Raising a lower bound with batches of operators: 7 electrons in 6 orbitals of CrH₂(CO)₂⁻

CrH₂(CO)₂⁻, tetrahedral at the metal. Its heavy atoms lie in the xz plane. Bond lengths in Å: Cr–H2, Cr–H3 1.65. We keep 7 electrons in 6 localized ROHF/def2-SVP orbitals of the doublet, and freeze the other 48. Filled in the mean field: 1 = dxy(Cr), 2 = σ(Cr–H2), 3 = σ(Cr–H3). Half filled: 4 = d(Cr). Empty: 5 = dyz(Cr), 6 = dxz(Cr).

Let a_p and b_p remove an up and a down electron from orbital p, and E_pq = a_p†a_q + b_p†b_q. Then H = Σ h_pq E_pq + ½ Σ (pq|rs) (E_pq E_rs − δ_qr E_ps) is defined by these rounded integrals, with h_pq = h_qp and (pq|rs) = (qp|rs) = (rs|pq). Any others are set to zero. That can drop small repulsion integrals, apart from their mean field, which we add to h. With that and the rounding, this H is only a model of the active space. Energies are in millihartree.
h11 = −2756, h22 = −2103, h33 = −2103, h44 = −2752, h55 = −2735, h66 = −2732, h23 = 11, h24 = 128, h25 = 236, h34 = 128, h35 = −236
(11|11) = 669, (11|22) = 321, (11|33) = 321, (11|44) = 631, (11|55) = 637, (11|66) = 654, (22|22) = 528, (22|33) = 210, (22|44) = 329, (22|55) = 342, (22|66) = 326, (33|33) = 528, (33|44) = 329, (33|55) = 342, (33|66) = 326, (44|44) = 680, (44|55) = 664, (44|66) = 654, (55|55) = 711, (55|66) = 671, (66|66) = 747
(12|12) = 6, (13|13) = 6, (14|14) = 21, (15|15) = 25, (16|16) = 26, (24|24) = 10, (25|25) = 29, (26|26) = 5, (34|34) = 10, (35|35) = 29, (36|36) = 5, (45|45) = 16, (46|46) = 29, (56|56) = 26
(11|23) = −7, (11|24) = −39, (11|25) = −73, (11|34) = −39, (11|35) = 73, (22|16) = −11, (22|23) = −6, (22|24) = −5, (22|25) = 31, (22|34) = −4, (22|35) = 25, (33|16) = 11, (33|23) = −6, (33|24) = −4, (33|25) = −25, (33|34) = −5, (33|35) = −31, (44|23) = −7, (44|24) = −41, (44|25) = −77, (44|34) = −41, (44|35) = 77, (55|23) = −10, (55|24) = −39, (55|25) = −83, (55|34) = −39, (55|35) = 83, (66|23) = −7, (66|24) = −33, (66|25) = −81, (66|34) = −33, (66|35) = 81
(12|14) = −3, (12|15) = −5, (12|26) = −4, (12|46) = −4, (12|56) = 2, (13|14) = −3, (13|15) = 5, (13|36) = 4, (13|46) = 4, (13|56) = 2, (14|26) = 2, (14|36) = −2, (14|56) = −9, (15|46) = 12, (16|45) = −3, (24|25) = 7, (24|34) = 5, (24|35) = −6, (24|45) = −2, (25|34) = 6, (25|35) = −14, (25|45) = −2, (26|56) = −6, (34|35) = −7, (34|45) = 2, (35|45) = −2, (36|56) = 6

E₀ is the lowest energy of this finite-basis H for 7 electrons with total spin 1/2. ⟨H⟩ is linear in the moments γ_pq = ⟨E_pq⟩ and Γ(pq|rs) = ⟨E_pq E_rs⟩ − δ_qr γ_ps, the spin-free one- and two-electron reduced density matrices (RDMs). As H is real, we can take the state to be real, with γ_pq = γ_qp and Γ(pq|rs) = Γ(rs|pq) = Γ(qp|sr). Minimizing ⟨H⟩ over all values of the moments that meet a chosen set of necessary conditions is a semidefinite program, and gives a lower bound (the variational 2-RDM method, or bootstrap).

Our operators are the excitations E_pq, the triplet excitations M_pq = √6 b_p†a_q, the singlet pairs S_pq = b_q a_p + b_p a_q, the triplet pairs T_pq = √6 a_q a_p, the hole pairs S† and T†, and c_p = √2 a_p and c†. The square roots only clear fractions. Averaging a state over all directions of its spin leaves γ and Γ unchanged, so we always do so, for trial states too. Then γ and Γ determine the averages of our operators' products, through ⟨a_p†a_q⟩ = γ_pq/2, ⟨a_p†b_r†b_s a_q⟩ = [2Γ(pq|rs) + Γ(ps|rq)]/6 and ⟨a_p†a_r†a_s a_q⟩ = [Γ(pq|rs) − Γ(ps|rq)]/6, and the same with a and b exchanged.

The N-representability conditions that we impose are:
- Sum rules, two for the number of electrons and one for the total spin: Σ γ_pp = 7, Σ_r Γ(pq|rr) = 6γ_pq and Σ Γ(pq|qp) = −12.
- The square O†O has ⟨O†O⟩ ≥ 0 for every real combination O of the operators in a chosen basis, so that their moment matrix ⟨A†B⟩ is positive semidefinite. It has a block for each type of operator, and the constant 1 counts as type E. Complete blocks give the P (S, T), Q (S†, T†) and G (E, M) conditions.

For a cubic operator O, the three-body terms cancel in the anticommutator {O†, O} = O†O + OO†, which we take as its square. So ⟨{O†, O}⟩ ≥ 0 is one more condition on the same moments (Erdahl). Cubic operators in the basis get blocks of their own, with entries ⟨{A†, B}⟩. The blocks Ec and Ma hold the products E_pq c_r (spin 1/2) and M_pq a_r (spin 3/2), and if complete they give the T2 condition. Sc and Ta hold S_pq c_r (spin 1/2) and T_pq a_r (spin 3/2), and give T1. Not all are independent, as S_pq c_r + S_qr c_p + S_rp c_q = 0.

This H is small enough to diagonalize, so we do that first. To make a trial state, we take the main kets of the exact lowest state, and optimize and round their amplitudes. This trial state, which we don't normalize, gives an upper bound. In its kets, pq creates the singlet pair a_p†b_q† + a_q†b_p†, pp creates a_p†b_p†, and a lone p creates a_p†.
ψ = 1000|11 22 33 4⟩ − 107|22 33 66 4⟩ − 81|22 33 55 4⟩ − 68|15 22 33 6⟩ + 31|16 22 33 5⟩ − 25|11 22 55 4⟩ − 25|11 33 55 4⟩ − 17|11 23 55 4⟩ + 7|11 25 44 3⟩ − 7|11 35 44 2⟩ − 6|11 22 34 5⟩ + 6|11 22 35 4⟩ − 6|11 22 44 5⟩ + 6|11 24 33 5⟩ − 6|11 25 33 4⟩ + 6|11 33 44 5⟩ − 5|22 36 44 1⟩ + 5|26 33 44 1⟩ − 4|11 22 55 3⟩ − 4|11 33 55 2⟩ − 3|11 22 66 4⟩ − 3|11 33 66 4⟩ + 3|11 44 55 2⟩ + 3|11 44 55 3⟩ + 3|22 55 66 4⟩ + 3|33 55 66 4⟩ + 2|23 55 66 4⟩ + |15 22 34 6⟩ + |15 24 33 6⟩
Its energy is U ≈ −9039.531, and its correlation energy, counted from its first ket, is 9.5. The orbitals hold 1.95, 2.00, 2.00, 0.99, 0.03 and 0.04 electrons, each rounded separately. By the gap we mean U minus the lower bound, and by a gain or loss a rise or fall of the lower bound. We also use E₀ to judge our progress and decide when to stop.

We start with every linear and quadratic operator in the basis. The bound is then −9041.276.

For a large molecule, one solve for each operator is too slow, so here we add batches of up to 7. A candidate is an operator or small group that would give its block a negative eigenvalue at the minimizer, and its square is that of the lowest eigenvector. In each round we shortlist up to 80 candidates, by cheap estimates that use ψ. Choices are made before rounding, and ties or very near ties are broken arbitrarily. Gains, losses and computed bounds follow from the rounded gaps, so a very small gain or loss shows as zero. Moments, matrix entries, weights and other diagnostics are each rounded from unrounded values, so they can disagree in the last digits, or show as zero when small. Numbers are computed in floating point unless they are called proved. Proved bounds are rounded outwards, and the windows between them come from the printed numbers, as do percentages. By the minimizer we mean the optimal moments, taken near their analytic centre if they aren't unique.

If a square averages to −v at the minimizer, forcing it up to zero should raise the bound by about kv²/2, where k is its stiffness. A new operator often gains more than that, since it allows other squares too. One extra solve gives the stiffness of every square: 1/k = gᵀ(∇²Φ)⁻¹g, where g is the gradient of that average with respect to the independent moments, and Φ = −μ Σ log det is the interior-point solver's barrier, summed over the blocks and scalar inequalities, at the central path's point with μ = gap/200.

Candidates can overlap, if they push the minimizer the same way. With C_ij = g_iᵀ(∇²Φ)⁻¹g_j, the overlap of two is C_ij/√(C_ii C_jj), and a batch's joint estimate is the maximum of w·v − wᵀCw/2 over weights w ≥ 0. We fill batches in several ways: by violation per operator, by estimate per operator, by whatever adds most to the joint estimate per operator, and by estimate within each of the two most promising blocks, if that gives a full batch that is new. To offset the factors √6, we divide the violations in blocks Ma and Ta by 1.5 before comparing them. We then solve again for each batch and keep the best. The gains of single candidates and pairs are shown only for comparison, and the pairs are mostly those with the lowest and highest overlaps.

The dual solution is a certificate: it writes ⟨H⟩ as the bound plus nonnegative terms, such as weighted squares. A term's slack is its value in ψ, so the slacks add up to the gap and show where the bound, or ψ, falls short. In a tight certificate, an operator's square can therefore have a large weight only if the operator nearly annihilates ψ. A certificate's split into squares isn't unique, so squares that we quote in different places can come from different splits.

Round 1. The gap is 1.745.
Terms with most slack, taking at most one from each block: the square of E15 + 0.72 E46 + 0.22 E64 + 0.15 E51 + … with weight 33 has 0.37; the square of S11† + 0.69 S23† + 0.43 S44† + 0.42 S22† + … with weight 10 has 0.14.
The candidates in any of the batches:
add | lowest eigenvector of the enlarged matrix | eigenvalue −v | eigenvector's square in ψ | k | kv²/2 | gain
E15c6, E16c5, E56c1 | E56c1 − 0.07 E15c6 − 0.08 E16c5 | −0.014 | 0.0029 | 930 | 0.091 | 0.084
E41c6 | E41c6 | −0.019 | 0.028 | 430 | 0.078 | 0.073
E41c6, E46c1 | 0.9 E41c6 − 0.4 E46c1 | −0.030 | 0.032 | 290 | 0.13 | 0.108
E41c6, E46c1, E51c1, E56c6 | 0.7 E41c6 − 0.6 E46c1 − 0.4 E56c6 − 0.1 E51c1 | −0.051 | 0.024 | 260 | 0.34 | 0.265
M15a6, M51a6 | M51a6 − 0.08 M15a6 | −0.032 | 0.0004 | 360 | 0.18 | 0.169
S11c5, S44c5, S66c5 | 0.7 S44c5 + 0.7 S11c5 + 0.09 S66c5 | −0.036 | 0.042 | 180 | 0.12 | 0.109
S11c6, S14c5, S44c6, S55c6 | 0.9 S11c6 + 0.4 S44c6 − 0.3 S14c5 + 0.07 S55c6 | −0.065 | 0.015 | 270 | 0.57 | 0.513
S11c6, S44c6, S55c6 | 0.9 S11c6 + 0.4 S44c6 + 0.07 S55c6 | −0.056 | 0.010 | 270 | 0.42 | 0.342
T12a6 | T12a6 | −0.0027 | 0.014 | 1200 | 0.004 | 0.007
Some pairs of them:
one | other | overlap | gain from both
E15c6, E16c5, E56c1 | E41c6, E46c1 | −0.05 | 0.196
E41c6, E46c1, E51c1, E56c6 | T12a6 | 0.06 | 0.267
S11c5, S44c5, S66c5 | S11c6, S14c5, S44c6, S55c6 | 0.71 | 0.513
S11c5, S44c5, S66c5 | S11c6, S44c6, S55c6 | 0.66 | 0.342
The batches:
filled by | candidates | sum of estimates | joint estimate | gain
most violated | E41c6; S11c6, S44c6, S55c6; S11c5, S44c5, S66c5 | 0.618 | 0.45 | 0.342
highest estimates | S11c6, S14c5, S44c6, S55c6; M15a6, M51a6; E41c6 | 0.828 | 0.60 | 0.521
best joint estimate | S11c6, S14c5, S44c6, S55c6; E41c6, E46c1; T12a6 | 0.704 | 0.68 | 0.515
block Sc only | S11c6, S14c5, S44c6, S55c6; S11c5, S44c5, S66c5 | 0.69 | 0.58 | 0.513
block Ec only | E41c6, E46c1, E51c1, E56c6; E15c6, E16c5, E56c1 | 0.431 | 0.44 | 0.317
We keep E41c6, M15a6, M51a6, S11c6, S14c5, S44c6 and S55c6.

Round 2. The gap is 1.224.
Slack in each block or other part of the certificate, leaving out any that rounds to zero: E 0.57, M 0.36, S 0.03, S† 0.04, T 0.03, T† 0.08, Sc 0.11.
Terms with most slack: the square of E15 + 0.6 E46 + 0.19 E64 − 0.19 E26 + … with weight 27 has 0.19; the square of M16 + 0.52 M24 − 0.52 M34 + 0.47 M25 + … with weight 9.0 has 0.12.
The candidates in any of the batches:
add | eigenvector | −v | in ψ | k | kv²/2 | gain
E46c1, E51c1 | 0.8 E46c1 − 0.5 E41c6 + 0.09 E51c1 | −0.019 | 0.020 | 130 | 0.023 | 0.012
M11a4, M54a5, M61a5 | 0.8 M54a5 + 0.4 M61a5 − 0.4 M51a6 − 0.3 M11a4 + … | −0.018 | 0.015 | 310 | 0.050 | 0.082
M54a5 | 0.9 M51a6 − 0.4 M54a5 − 0.09 M15a6 | −0.0045 | 0.0082 | 1200 | 0.012 | 0.016
S11c5, S14c6, S46c1, S66c5 | 0.7 S46c1 − 0.5 S14c6 + 0.5 S11c5 + 0.1 S66c5 | −0.034 | 0.020 | 160 | 0.092 | 0.062
S15c4 | 0.8 S11c6 − 0.5 S14c5 + 0.3 S44c6 − 0.2 S15c4 + … | −0.0015 | 0.010 | 4700 | 0.005 | 0.008
S45c1 | 0.9 S11c6 − 0.4 S14c5 + 0.3 S44c6 + 0.2 S45c1 + … | −0.0018 | 0.011 | 3300 | 0.005 | 0.008
S56c2 | 0.8 S11c6 − 0.4 S14c5 + 0.4 S56c2 + 0.2 S44c6 + … | −0.00062 | 0.011 | 6200 | 0.001 | 0.003
T12a5, T13a5, T24a6 | 0.8 T12a5 − 0.5 T13a5 + 0.2 T24a6 | −0.0092 | 0.0022 | 950 | 0.040 | 0.029
Some pairs of them:
one | other | overlap | gain from both
E46c1, E51c1 | S11c5, S14c6, S46c1, S66c5 | 0.70 | 0.062
M11a4, M54a5, M61a5 | S45c1 | −0.29 | 0.088
S15c4 | S45c1 | 1.00 | 0.008
The batches:
filled by | candidates | sum of estimates | joint estimate | gain
most violated | E46c1, E51c1; S11c5, S14c6, S46c1, S66c5; M54a5 | 0.127 | 0.10 | 0.086
highest estimates | S11c5, S14c6, S46c1, S66c5; M11a4, M54a5, M61a5 | 0.142 | 0.10 | 0.102
best joint estimate | S11c5, S14c6, S46c1, S66c5; T12a5, T13a5, T24a6 | 0.132 | 0.16 | 0.101
block Sc only | S11c5, S14c6, S46c1, S66c5; S15c4; S45c1; S56c2 | 0.103 | 0.11 | 0.108
We keep S11c5, S14c6, S15c4, S45c1, S46c1, S56c2 and S66c5. To see why S11c5 and S66c5 go together, note that (S11c5)†|22 33 66 4⟩ = (S66c5)†|11 22 33 4⟩. These kets have amplitudes −107 and 1000 in ψ, so they cancel in the adjoint of S11c5 + 0.11 S66c5. Its square averages to 0.017 in ψ, against 0.11 for S11c5 alone. The new certificate has S66c5 in the square of S11c5 + 0.78 S46c1 − 0.56 S14c6 + 0.16 S66c5, with weight 2.8.

Round 3. The gap is 1.116.
The candidates in any of the batches:
add | eigenvector | −v | in ψ | k | kv²/2 | gain
M13a4, M23a6, M32a6, M33a6 | 0.6 M23a6 − 0.6 M33a6 + 0.4 M32a6 + 0.1 M13a4 | −0.0044 | 0.0031 | 3100 | 0.030 | 0.037
M51a5, M61a6 | 0.9 M51a5 − 0.3 M61a6 | −0.0089 | 0.0023 | 760 | 0.030 | 0.033
M54a5 | M51a6 − 0.3 M54a5 − 0.09 M15a6 | −0.0024 | 0.0030 | 3400 | 0.010 | 0.017
S14c2 | 0.8 S56c2 + 0.4 S11c6 + 0.3 S44c6 + 0.05 S14c2 + … | −0.0038 | 0.0049 | 3000 | 0.022 | 0.039
S44c1, S45c6, S46c5 | S44c1 + 0.2 S46c5 − 0.07 S45c6 − 0.03 S11c6 + … | −0.020 | 0.0051 | 110 | 0.022 | 0.034
S44c2 | 0.7 S44c2 − 0.6 S46c1 + 0.3 S14c6 − 0.3 S11c5 + … | −0.0093 | 0.011 | 570 | 0.025 | 0.043
S44c3 | 0.7 S44c3 + 0.5 S46c1 − 0.3 S14c6 + 0.3 S11c5 + … | −0.0089 | 0.011 | 570 | 0.023 | 0.039
S56c3 | 0.7 S56c3 − 0.5 S56c2 − 0.4 S11c6 + 0.2 S14c5 + … | −0.0030 | 0.0052 | 4100 | 0.018 | 0.027
T12a5, T13a5, T34a6, T45a6 | 0.8 T13a5 − 0.6 T12a5 + 0.2 T34a6 + 0.04 T45a6 | −0.013 | 0.0046 | 860 | 0.073 | 0.054
Some pairs of them:
one | other | overlap | gain from both
M13a4, M23a6, M32a6, M33a6 | S56c3 | 0.15 | 0.054
M51a5, M61a6 | T12a5, T13a5, T34a6, T45a6 | 0.50 | 0.054
M54a5 | S14c2 | −0.19 | 0.058
S44c2 | S44c3 | 0.57 | 0.058
The batches:
filled by | candidates | sum of estimates | joint estimate | gain
most violated | S44c2; S44c3; S44c1, S45c6, S46c5; S14c2; S56c3 | 0.110 | 0.069 | 0.126
highest estimates | S44c2; S44c3; S14c2; T12a5, T13a5, T34a6, T45a6 | 0.143 | 0.13 | 0.162
best joint estimate | S44c2; S14c2; T12a5, T13a5, T34a6, T45a6; S56c3 | 0.138 | 0.13 | 0.160
block Ma only | M51a5, M61a6; M54a5; M13a4, M23a6, M32a6, M33a6 | 0.070 | 0.069 | 0.093
We keep S14c2, S44c2, S44c3, T12a5, T13a5, T34a6 and T45a6. Note that S56c2|15 22 33 6⟩ = S14c2|11 22 33 4⟩ and S56c2|16 22 33 5⟩ = S14c2|11 22 33 4⟩. In ψ, |15 22 33 6⟩, |16 22 33 5⟩ and |11 22 33 4⟩ have amplitudes −68, 31 and 1000, so they cancel in S56c2 + 0.037 S14c2. Its square averages to 0.00067 in ψ, against 0.0033 for S56c2 alone. The new certificate has S14c2 in the square of S56c2 + 0.93 S11c6 + 0.3 S44c6 + 0.05 S14c2 + …, with weight 7.3, and its cross terms with S14c2 supply 1.3 of the coefficient 4 of Γ(14|62) in ⟨H⟩.

Round 4. The gap is 0.954.
The candidates in any of the batches:
add | eigenvector | −v | in ψ | k | kv²/2 | gain
M11a4 | M51a6 − 0.2 M11a4 − 0.1 M15a6 | −0.0024 | 0.0020 | 2500 | 0.007 | 0.011
M11a5, M65a6 | M11a5 − 0.2 M65a6 + 0.05 M51a6 + … | −0.0090 | 0.00071 | 500 | 0.020 | 0.024
M11a6, M55a6 | 0.9 M11a6 + 0.5 M55a6 | −0.0057 | 0.0012 | 790 | 0.013 | 0.017
M43a5 | M51a6 + 0.09 M43a5 − 0.09 M15a6 | −0.00070 | 0.00075 | 5900 | 0.001 | 0.004
M54a5 | M51a6 − 0.2 M54a5 − 0.09 M15a6 | −0.0014 | 0.0014 | 4900 | 0.005 | 0.008
S11c3 | 0.6 S46c1 + 0.4 S44c3 − 0.4 S14c6 + 0.009 S11c3 + … | −0.00057 | 0.015 | 6400 | 0.001 | 0.003
S16c5, S56c1 | 0.9 S56c1 − 0.3 S16c5 + 0.1 S46c1 − 0.1 S14c6 + … | −0.0070 | 0.0010 | 400 | 0.010 | 0.019
S36c2 | 0.8 S56c2 + 0.6 S11c6 − 0.2 S14c5 + 0.06 S36c2 + … | −0.00026 | 0.0042 | 27000 | 0.001 | 0.003
S55c1, S66c1 | 0.8 S66c1 − 0.5 S55c1 − 0.07 S11c6 − 0.04 S56c2 + … | −0.014 | 0.0043 | 200 | 0.020 | 0.020
S56c3 | 0.6 S56c2 − 0.6 S56c3 + 0.4 S11c6 − 0.3 S14c5 + … | −0.0022 | 0.0058 | 4900 | 0.012 | 0.020
T24a6 | 0.7 T12a5 − 0.7 T13a5 − 0.2 T34a6 + 0.2 T24a6 + … | −0.0018 | 0.0042 | 6000 | 0.010 | 0.012
Some pairs of them:
one | other | overlap | gain from both
M11a5, M65a6 | M11a6, M55a6 | 0.77 | 0.024
M43a5 | M54a5 | 0.79 | 0.014
S55c1, S66c1 | S56c3 | −0.17 | 0.046
The batches:
filled by | candidates | sum of estimates | joint estimate | gain
most violated | S55c1, S66c1; S16c5, S56c1; M11a5, M65a6; S56c3 | 0.062 | 0.041 | 0.053
highest estimates | S56c3; M11a5, M65a6; T24a6; S55c1, S66c1; M11a4 | 0.069 | 0.051 | 0.075
best joint estimate | S56c3; S55c1, S66c1; T24a6; M54a5; M11a6, M55a6 | 0.060 | 0.053 | 0.078
block Sc only | S56c3; S55c1, S66c1; S16c5, S56c1; S11c3; S36c2 | 0.044 | 0.036 | 0.051
block Ma only | M11a5, M65a6; M11a4; M11a6, M55a6; M54a5; M43a5 | 0.046 | 0.022 | 0.036
We keep M11a6, M54a5, M55a6, S55c1, S56c3, S66c1 and T24a6. The new certificate has M55a6 in the square of M11a6 + 0.7 M55a6, with weight 2.4.

Round 5. The gap is 0.876.
Terms with most slack: the square of E15 + 0.38 E46 − 0.2 E31 + 0.18 E64 + … with weight 38 has 0.13; the square of S46c1 − 0.57 S14c6 + 0.52 S11c5 + 0.51 S44c3 + … with weight 3.2 has 0.10.
The candidates in any of the batches:
add | eigenvector | −v | in ψ | k | kv²/2 | gain
M22a6, M33a6 | 0.6 M33a6 + 0.5 M11a6 + 0.5 M22a6 + 0.4 M55a6 | −0.0031 | 0.00073 | 5600 | 0.027 | 0.019
M23a6, M32a6 | 0.6 M23a6 + 0.5 M32a6 − 0.4 M11a6 − 0.3 M55a6 | −0.0022 | 0.00086 | 5800 | 0.014 | 0.011
M33a6 | 0.7 M33a6 + 0.6 M11a6 + 0.4 M55a6 | −0.0019 | 0.0015 | 3400 | 0.006 | 0.008
M41a2 | 0.8 M11a6 + 0.6 M55a6 − 0.02 M41a2 | −0.0012 | 0.0016 | 1300 | 0.001 | 0.004
M41a3 | 0.8 M11a6 + 0.6 M55a6 + 0.023 M41a3 | −0.0015 | 0.0019 | 1300 | 0.001 | 0.006
M43a5 | M51a6 − 0.1 M54a5 − 0.09 M15a6 + 0.08 M43a5 | −0.00053 | 0.0014 | 7600 | 0.001 | 0.003
S11c2, S11c3, S55c2, S55c3 | 0.5 S55c3 − 0.4 S14c6 − 0.4 S55c2 + 0.4 S46c1 + … | −0.013 | 0.010 | 580 | 0.049 | 0.038
S11c2, S55c2 | 0.5 S46c1 − 0.5 S55c2 − 0.5 S44c2 − 0.4 S14c6 + … | −0.0056 | 0.013 | 810 | 0.013 | 0.019
S11c3, S55c3 | 0.5 S55c3 + 0.5 S46c1 + 0.5 S44c3 − 0.4 S14c6 + … | −0.0066 | 0.013 | 760 | 0.017 | 0.023
S14c3 | 0.7 S56c3 − 0.4 S11c6 − 0.4 S56c2 + 0.04 S14c3 + … | −0.0019 | 0.0032 | 6500 | 0.012 | 0.023
S23c1 | 0.8 S66c1 − 0.5 S55c1 − 0.2 S56c2 + 0.021 S23c1 + … | −0.0017 | 0.0028 | 680 | 0.001 | 0.004
S44c5 | 0.7 S46c1 − 0.4 S14c6 + 0.3 S44c3 − 0.1 S44c5 + … | −0.0011 | 0.0094 | 2000 | 0.001 | 0.004
Some pairs of them:
one | other | overlap | gain from both
M33a6 | S11c2, S55c2 | −0.02 | 0.027
M41a2 | M41a3 | 0.97 | 0.011
S11c2, S55c2 | S11c3, S55c3 | 0.72 | 0.038
S23c1 | S44c5 | −0.09 | 0.008
The batches:
filled by | candidates | sum of estimates | joint estimate | gain
most violated | S11c3, S55c3; S11c2, S55c2; S14c3; S23c1; M33a6 | 0.049 | 0.033 | 0.065
highest estimates | M22a6, M33a6; S14c3; S11c2, S11c3, S55c2, S55c3 | 0.088 | 0.078 | 0.070
best joint estimate | M22a6, M33a6; S11c2, S11c3, S55c2, S55c3; S14c3 | 0.088 | 0.078 | 0.070
block Sc only | S14c3; S11c2, S11c3, S55c2, S55c3; S44c5; S23c1 | 0.063 | 0.056 | 0.062
block Ma only | M22a6, M33a6; M23a6, M32a6; M41a3; M43a5; M41a2 | 0.044 | 0.028 | 0.038
We keep M22a6, M33a6, S11c2, S11c3, S14c3, S55c2 and S55c3.

Round 6. The gap is 0.806.
Slack by part: E 0.30, M 0.21, S 0.02, S† 0.03, T† 0.06, Ma 0.02, Sc 0.15, Ta 0.02.
The candidates in any of the batches:
add | eigenvector | −v | in ψ | k | kv²/2 | gain
M23a4, M32a4 | 0.7 M23a4 + 0.7 M32a4 − 0.3 M51a6 + 0.08 M54a5 + … | −0.0010 | 0.0014 | 7200 | 0.004 | 0.007
M23a6, M32a6 | 0.5 M23a6 + 0.5 M32a6 − 0.5 M22a6 − 0.5 M33a6 + … | −0.00082 | 0.0016 | 3800 | 0.001 | 0.002
M41a2 | 0.7 M11a6 + 0.5 M55a6 + 0.3 M22a6 − 0.014 M41a2 + … | −0.00056 | 0.00080 | 7100 | 0.001 | 0.006
M41a3 | 0.7 M11a6 + 0.5 M55a6 + 0.3 M33a6 + 0.014 M41a3 + … | −0.00056 | 0.00080 | 7100 | 0.001 | 0.006
M61a5 | 0.9 M51a6 − 0.3 M61a5 − 0.2 M54a5 − 0.1 M15a6 | −0.00084 | 0.0035 | 4400 | 0.002 | 0.004
S12c5, S46c2 | 0.7 S66c1 − 0.5 S55c1 − 0.4 S46c2 + 0.3 S12c5 + … | −0.0034 | 0.0047 | 340 | 0.002 | 0.005
S16c5, S36c1, S45c3, S56c1 | 0.8 S56c1 + 0.4 S45c3 + 0.3 S36c1 − 0.3 S16c5 + … | −0.0066 | 0.0015 | 500 | 0.011 | 0.014
S16c5, S56c1 | S56c1 − 0.3 S16c5 + … | −0.0034 | 0.00023 | 430 | 0.002 | 0.005
S23c1 | 0.8 S66c1 − 0.5 S55c1 − 0.2 S56c2 + 0.02 S23c1 + … | −0.0015 | 0.0024 | 260 | <0.001 | 0.002
S66c2 | 0.6 S66c2 − 0.4 S46c1 + 0.4 S44c2 + 0.4 S14c6 + … | −0.0044 | 0.011 | 1400 | 0.014 | 0.020
S66c3 | 0.6 S66c3 + 0.4 S46c1 + 0.4 S44c3 − 0.4 S14c6 + … | −0.0044 | 0.011 | 1400 | 0.014 | 0.020
Some pairs of them:
one | other | overlap | gain from both
M23a4, M32a4 | S66c3 | −0.27 | 0.039
M41a2 | M41a3 | 0.96 | 0.012
S12c5, S46c2 | S16c5, S36c1, S45c3, S56c1 | 0.55 | 0.015
S12c5, S46c2 | S23c1 | 0.88 | 0.008
The batches:
filled by | candidates | sum of estimates | joint estimate | gain
most violated | S66c2; S66c3; S16c5, S56c1; S12c5, S46c2; S23c1 | 0.032 | 0.018 | 0.037
highest estimates | S66c2; S66c3; S16c5, S36c1, S45c3, S56c1; M61a5 | 0.041 | 0.022 | 0.040
best joint estimate | S66c2; M23a4, M32a4; S66c3; S12c5, S46c2; M41a2 | 0.035 | 0.029 | 0.051
block Sc only | S66c2; S66c3; S16c5, S36c1, S45c3, S56c1; S23c1 | 0.039 | 0.022 | 0.039
block Ma only | M23a4, M32a4; M61a5; M41a2; M41a3; M23a6, M32a6 | 0.009 | 0.008 | 0.024
We keep M23a4, M32a4, M41a2, S12c5, S46c2, S66c2 and S66c3. The new certificate has M41a2 in the square of M11a6 + 0.67 M55a6 + 0.59 M22a6 − 0.016 M41a2 + …, with weight 4.3.

With 42 operators added, the bound is −9040.286 and the gap is 0.755. We stop here, because none of the batches that we try next would close even a twentieth of the gap.

Gains from completing one block: Ec → 0.434; Ma → 0.132; Sc → 0.092; Ta → 0.001.
Completing every cubic block would leave a gap of 0.284.

Call an orbital full if it holds over 1.5 electrons in ψ, empty if under 0.5, and otherwise half-full. This is what the bound loses when a whole class of operators is taken out of the basis, leaving aside the constant and any linear operators:
block | takes electrons from | puts them into | operators | loss
Ec | empty, full | half-full | 1 | 0.000
Ma | empty, full | full | 3 | 0.038
Ma | empty, empty | full | 1 | 0.028
Ma | full, half-full | full | 2 | 0.018
Ma | full, full | half-full | 1 | 0.003
Ma | empty, full | empty | 1 | 0.028
Ma | empty, half-full | empty | 1 | 0.018
Ma | empty, empty | empty | 1 | 0.038
Sc | full, full, full | – | 2 | 0.060
Sc | empty, full, full | – | 3 | 0.360
Sc | full, full, half-full | – | 2 | 0.056
Sc | empty, full, half-full | – | 6 | 0.318
Sc | full, half-full, half-full | – | 2 | 0.069
Sc | empty, half-full, half-full | – | 1 | 0.187
Sc | empty, empty, full | – | 8 | 0.140
Sc | empty, empty, empty | – | 2 | 0.386
Ta | empty, full, full | – | 2 | 0.057
Ta | empty, full, half-full | – | 2 | 0.031
Ta | empty, empty, half-full | – | 1 | 0.015

The sum-of-squares certificate for the conditions that we chose, rounded to rational numbers and verified in exact arithmetic, proves E₀ ≥ −9040.286. These are some of its main squares:
weight | operator | slack
78 | S45c1 + 0.99 S15c4 + 0.99 S14c5 + … | 0.0002
7.4 | S11c6 − 0.89 S56c3 + 0.88 S56c2 − 0.43 S14c5 + … | 0.04
7.2 | M32a4 − 0.99 M51a6 + 0.98 M23a4 + 0.25 M54a5 + … | 0.03
4.3 | M11a6 + 0.67 M55a6 + 0.59 M22a6 + 0.57 M33a6 + … | 0.01
2.9 | S46c1 + 0.61 S11c5 + 0.61 S44c3 − 0.6 S14c6 + … | 0.12
0.85 | S66c2 + 0.96 S66c3 + 0.74 S44c3 + 0.73 S44c2 + … | 0.01
Since S46c1 takes an electron from the nearly empty dxz(Cr), and its adjoint puts an electron into the nearly full dxy(Cr), both nearly annihilate ψ, and its square averages to only 0.028 there.
Since S66c2 takes an electron from the nearly empty dxz(Cr), and its adjoint puts an electron into the nearly full σ(Cr–H2), both nearly annihilate ψ, and its square averages to only 0.10 there.

With the trial state, we have proved −9040.286 ≤ E₀ ≤ −9039.531, a window of 0.755, or 7.9% of ψ's correlation energy. Our earlier diagonalization gave E₀ ≈ −9039.567, so the lower bound is off by 0.719 and the upper by 0.036.